A Jastrow factor for the transverse-field Ising model on an open chain of eight sites

Each site has a spin ½ with Pauli matrices X, Y, Z, and a string is a product of these. Enclose the lowest eigenvalue E₀ of
  (a) H = Z₁Z₂ + Z₂Z₃ + 2Z₃Z₄ + 4Z₄Z₅ + 2Z₅Z₆ + 4Z₆Z₇ + 4Z₇Z₈ − 5X₁ − 4X₂ − 4X₃ − 5X₄ − 3X₅ − 3X₆ − 4X₇ − 3X₈
  (b) H = −2Z₁Z₂ − 2Z₂Z₃ − 2Z₃Z₄ − 2Z₄Z₅ − 2Z₅Z₆ − 2Z₆Z₇ − 2Z₇Z₈ − X₁ − X₂ − X₃ − X₄ − X₅ − X₆ − X₇ − X₈

Bounds are rounded outwards (lower ones down, upper ones up). Percentages come from the rounded numbers as printed.

(a) Call a bond broken if its ZZ term is positive, and let ψ be the product of a factor x for each broken bond. No off-diagonal element of H is positive, so the least value of Hψ/ψ is a lower bound (Barta). Flipping a spin multiplies ψ by x for each of its bonds that breaks, and by 1/x for each that heals. Divide the size of each ZZ coupling into shares for its first and second site. Then Hψ/ψ is a sum over sites of a field term, the coefficient of X times those factors, and a bond term, the shares of the broken bonds minus those of the others. Each site can be minimized separately. Take
bond | x | shares of its two sites
1–2 | 7/8 | 1/2, 1/2
2–3 | 7/8 | 1/2, 1/2
3–4 | 4/5 | 5/4, 3/4
4–5 | 2/3 | 11/4, 5/4
5–6 | 3/4 | 5/4, 3/4
6–7 | 3/4 | 3/2, 5/2
7–8 | 1/2 | 2, 2
Each line names a site's bonds, and gives its field term plus its bond term for every pattern, in binary order with 1 for broken (00, 01, 10, 11 for two bonds):
  site 1 (1–2), x = (7/8), shares (1/2): −35/8 − 1/2, −40/7 + 1/2; least −73/14
  site 2 (1–2, 2–3), x = (7/8, 7/8), shares (1/2, 1/2): −49/16 − 1, −4, −4, −256/49 + 1; least −207/49
  site 3 (2–3, 3–4), x = (7/8, 4/5), shares (1/2, 5/4): −14/5 − 7/4, −35/8 + 3/4, −128/35 − 3/4, −40/7 + 7/4; least −91/20
  site 4 (3–4, 4–5), x = (4/5, 2/3), shares (3/4, 11/4): −8/3 − 7/2, −6 + 2, −25/6 − 2, −75/8 + 7/2; least −37/6
  site 5 (4–5, 5–6), x = (2/3, 3/4), shares (5/4, 5/4): −3/2 − 5/2, −8/3, −27/8, −6 + 5/2; least −4
  site 6 (5–6, 6–7), x = (3/4, 3/4), shares (3/4, 3/2): −27/16 − 9/4, −3 + 3/4, −3 − 3/4, −16/3 + 9/4; least −63/16
  site 7 (6–7, 7–8), x = (3/4, 1/2), shares (5/2, 2): −3/2 − 9/2, −6 − 1/2, −8/3 + 1/2, −32/3 + 9/2; least −13/2
  site 8 (7–8), x = (1/2), shares (2): −3/2 − 2, −6 + 2; least −4
So E₀ ≥ −73/14 − 207/49 − 91/20 − 37/6 − 4 − 63/16 − 13/2 − 4 ≥ −38.5930.

For an upper bound, take these blocks side by side (unnormalized, with Z = 1 on ↑):
  |↑↑⟩ + |↑↓⟩ + |↓↑⟩ + |↓↓⟩ on sites 1 and 2, with ⟨X₁⟩ = ⟨X₂⟩ = 1, ⟨Z₂⟩ = ⟨Z₁Z₂⟩ = 0
  2|↑↑↑⟩ + 3|↑↑↓⟩ + 4|↑↓↑⟩ + 2|↑↓↓⟩ + 2|↓↑↑⟩ + 4|↓↑↓⟩ + 3|↓↓↑⟩ + 2|↓↓↓⟩ on sites 3, 4 and 5, with ⟨X₃⟩ = 32/33, ⟨Z₃⟩ = ⟨Z₅⟩ = 0, ⟨X₄⟩ = ⟨X₅⟩ = 28/33, ⟨Z₃Z₄⟩ = −7/33, ⟨Z₄Z₅⟩ = −17/33
  2|↑↑↑⟩ + 3|↑↑↓⟩ + 6|↑↓↑⟩ + 3|↑↓↓⟩ + 3|↓↑↑⟩ + 6|↓↑↓⟩ + 3|↓↓↑⟩ + 2|↓↓↓⟩ on sites 6, 7 and 8, with ⟨X₆⟩ = ⟨X₈⟩ = 24/29, ⟨Z₆⟩ = 0, ⟨X₇⟩ = 21/29, ⟨Z₆Z₇⟩ = ⟨Z₇Z₈⟩ = −16/29
A term's mean is the product of its parts' means in the blocks. This gives ⟨H⟩ = 2·(−7/33) + 4·(−17/33) + 4·(−16/29) + 4·(−16/29) − 5 − 4 − 4·(32/33) − 5·(28/33) − 3·(28/33) − 3·(24/29) − 4·(21/29) − 3·(24/29) ≤ −34.4273.

Hence −38.5930 ≤ E₀ ≤ −34.4273, a gap of 12% of the trial energy's depth below the spectrum's mean (at 0). Numerically (uncertified) E₀ ≈ −35.0274, so the lower bound has 86% of the slack.

(b) Take
bond | x | shares of its two sites
1–2 | 1/3 | 5/4, 3/4
2–3 | 2/3 | 5/4, 3/4
3–4 | 2/5 | 5/4, 3/4
4–5 | 2/3 | 1, 1
5–6 | 2/5 | 3/4, 5/4
6–7 | 2/3 | 3/4, 5/4
7–8 | 1/3 | 3/4, 5/4
The site terms are
  sites 1 (1–2) and 8 (7–8), x = (1/3), shares (5/4): −1/3 − 5/4, −3 + 5/4; least −7/4
  site 2 (1–2, 2–3), x = (1/3, 2/3), shares (3/4, 5/4): −2/9 − 2, −1/2 + 1/2, −2 − 1/2, −9/2 + 2; least −5/2
  site 3 (2–3, 3–4), x = (2/3, 2/5), shares (3/4, 5/4): −4/15 − 2, −5/3 + 1/2, −3/5 − 1/2, −15/4 + 2; least −34/15
  site 4 (3–4, 4–5), x = (2/5, 2/3), shares (3/4, 1): −4/15 − 7/4, −3/5 + 1/4, −5/3 − 1/4, −15/4 + 7/4; least −121/60
  site 5 (4–5, 5–6), x = (2/3, 2/5), shares (1, 3/4): −4/15 − 7/4, −5/3 − 1/4, −3/5 + 1/4, −15/4 + 7/4; least −121/60
  site 6 (5–6, 6–7), x = (2/5, 2/3), shares (5/4, 3/4): −4/15 − 2, −3/5 − 1/2, −5/3 + 1/2, −15/4 + 2; least −34/15
  site 7 (6–7, 7–8), x = (2/3, 1/3), shares (5/4, 3/4): −2/9 − 2, −2 − 1/2, −1/2 + 1/2, −9/2 + 2; least −5/2
So E₀ ≥ −7/4 − 5/2 − 34/15 − 121/60 − 121/60 − 34/15 − 5/2 − 7/4 = −256/15 ≥ −17.0667.

For an upper bound, take these blocks side by side:
  |↑⟩ + 4|↓⟩ on site 1, with ⟨X₁⟩ = 8/17, ⟨Z₁⟩ = −15/17
  |↑↓↓⟩ + |↓↑↓⟩ + |↓↓↑⟩ + 7|↓↓↓⟩ on sites 2, 3 and 4, with ⟨X₂⟩ = ⟨X₃⟩ = ⟨X₄⟩ = 7/26, ⟨Z₂⟩ = ⟨Z₄⟩ = −25/26, ⟨Z₂Z₃⟩ = ⟨Z₃Z₄⟩ = 12/13
  |↑↓⟩ + |↓↑⟩ + 7|↓↓⟩ on sites 5 and 6, with ⟨X₅⟩ = ⟨X₆⟩ = 14/51, ⟨Z₅⟩ = ⟨Z₆⟩ = −49/51, ⟨Z₅Z₆⟩ = 47/51
  |↑↑⟩ + |↑↓⟩ + 2|↓↑⟩ + 7|↓↓⟩ on sites 7 and 8, with ⟨X₇⟩ = 18/55, ⟨Z₇⟩ = −51/55, ⟨X₈⟩ = 6/11, ⟨Z₇Z₈⟩ = 9/11
This gives ⟨H⟩ = −2·(−15/17)·(−25/26) − 2·(12/13) − 2·(12/13) − 2·(−25/26)·(−49/51) − 2·(47/51) − 2·(−49/51)·(−51/55) − 2·(9/11) − 8/17 − 7/26 − 7/26 − 7/26 − 14/51 − 14/51 − 18/55 − 6/11 ≤ −15.1981.

Hence −17.0667 ≤ E₀ ≤ −15.1981, a gap of 12% of the trial energy's depth below the spectrum's mean (at 0). Numerically E₀ ≈ −15.2812, so the lower bound has 96% of the slack.